Laser alignment of 2,5-dihydro-1H-germole at 100 GW/cm²

Treat 2,5-dihydro-1H-germole (SMILES C1=C[CH2][GeH2][CH2]1) as a rigid rotor with polarizabilities 12.64, 12.49 and 9.15 Å³ along its principal axes of inertia a, b and c (B3LYP/def2-SVPD), in a linearly polarized, nonresonant laser. With no angular momentum about the polarization, a state is a function of the polarization's direction n = (x, y, z) in that frame. In GHz, with L = −i n×∇ on the unit sphere, rounded rotational constants, a coupling of 0.3163 per Å³·GW/cm² and an isotropic shift dropped,

H = 5.73 L_x² + 3.02 L_y² + 2.08 L_z² − 110x² − 106y².

Ignoring nuclear spin, bound the ground level E, the distance δ to the lowest level that is odd under n → −n, and the alignment ⟨x²⟩. All claims are about this model, not about experiment.

Bounds, including derived ones, are rounded outwards (lower ones down, upper ones up). Percentages come from the printed numbers.

Write X = x², Y = y² and Z = z², so that X + Y + Z = 1. Since ‖(iL_x − w·yz)ψ‖² ≥ 0, L_x² ≥ w(Z − Y) − w²YZ for any real w, and cyclically for the other axes. The choices w = (−3.36, 4.95, −1.59) give

5.73 L_x² ≥ −19.2528(Z − Y) − 64.689408YZ,
3.02 L_y² ≥ 14.949(X − Z) − 73.99755ZX,
2.08 L_z² ≥ −3.3072(Y − X) − 5.258448XY,

so H ≥ U ≈ −91.744X − 90.054Y − 34.202Z − 64.689YZ − 73.998ZX − 5.258XY. A quadratic on a triangle is lowest at a corner, or at a stationary point of an edge or of the inside. The corners give −91.744, −90.054 and −34.202, and the stationary points −90.356 at (0, 0.932, 0.068), −92.659 at (0.889, 0, 0.111), −92.349 at (0.661, 0.339, 0) and −92.868 at (0.695, 0.215, 0.09). Hence E ≥ −92.87, where the potential alone gives −110.

The table shows what each square is worth, with the other w's optimized again. If the w's add to zero, U is the local energy of the exponential of a quadratic form, as in Barta's method. Slack is the distance to the best upper bound below, −91.142499172, relative to the zero-point energy 18.9.

choice | bound | slack
all three free | −92.87 | 9.1%
sum zero: (−3.36, 4.95, −1.59) | −92.87 | 9.1%
without 5.73 L_x² | −101.7 | 56%
without 3.02 L_y² | −103.0 | 63%
without 2.08 L_z² | −94.92 | 20%

Here the third free parameter gains almost nothing over Barta's form.

From above, |x|³ has ⟨x²⟩ = 7/9 and energy 5.1·9/5 − 110·7/9 − 106/9, so E ≤ −88.15, too high by 16% of the zero-point energy. To converge, keep the spherical harmonics of one parity up to degree J (Ritz's upper bound), and among the rest replace the potential by −110. That lowers H and leaves only degree J + 2 coupled, while higher degrees lie above 2.08(J + 4)(J + 5) − 110.

J (even, odd) | E | odd level | δ | time
0, 1 | [−112, −72] | [−101, −82] | [−29, 30] | 10 ms
2, 3 | [−93.3, −89.2] | [−90.68, −89.73] | [−1.5, 3.6] | 10 ms
4, 5 | [−91.18, −91.06] | [−90.298, −90.278] | [0.76, 0.91] | 20 ms
6, 7 | [−91.1429, −91.1411] | [−90.29300, −90.29281] | [0.8481, 0.8501] | 20 ms
8, 9 | [−91.142501, −91.142490] | [−90.29296570, −90.29296482] | [0.849524, 0.849537] | 30 ms
10, 11 | [−91.142499212, −91.142499172] | [−90.292965595, −90.292965589] | [0.849533, 0.849534] | 40 ms

This passes the three squares at J = 4. Without the laser δ would be 5.1, so it is now 0.17 of that. E is concave in the coefficient 110 of −x², with slope −⟨x²⟩. It is at least −90.496 at 109 and −91.802 at 111, and at most −91.142 midway. So (−90.496 + 91.142)/1 ≤ ⟨x²⟩ ≤ (−91.142 + 91.802)/1, and the a axis of 2,5-dihydro-1H-germole has 0.646 ≤ ⟨x²⟩ ≤ 0.660. The last Ritz state has means (0.653, 0.254, 0.093) for (X, Y, Z), uncertified.

Gaps and ratios use the printed bounds unless stated. Intermediate decimals and uncertified values are each rounded from full precision.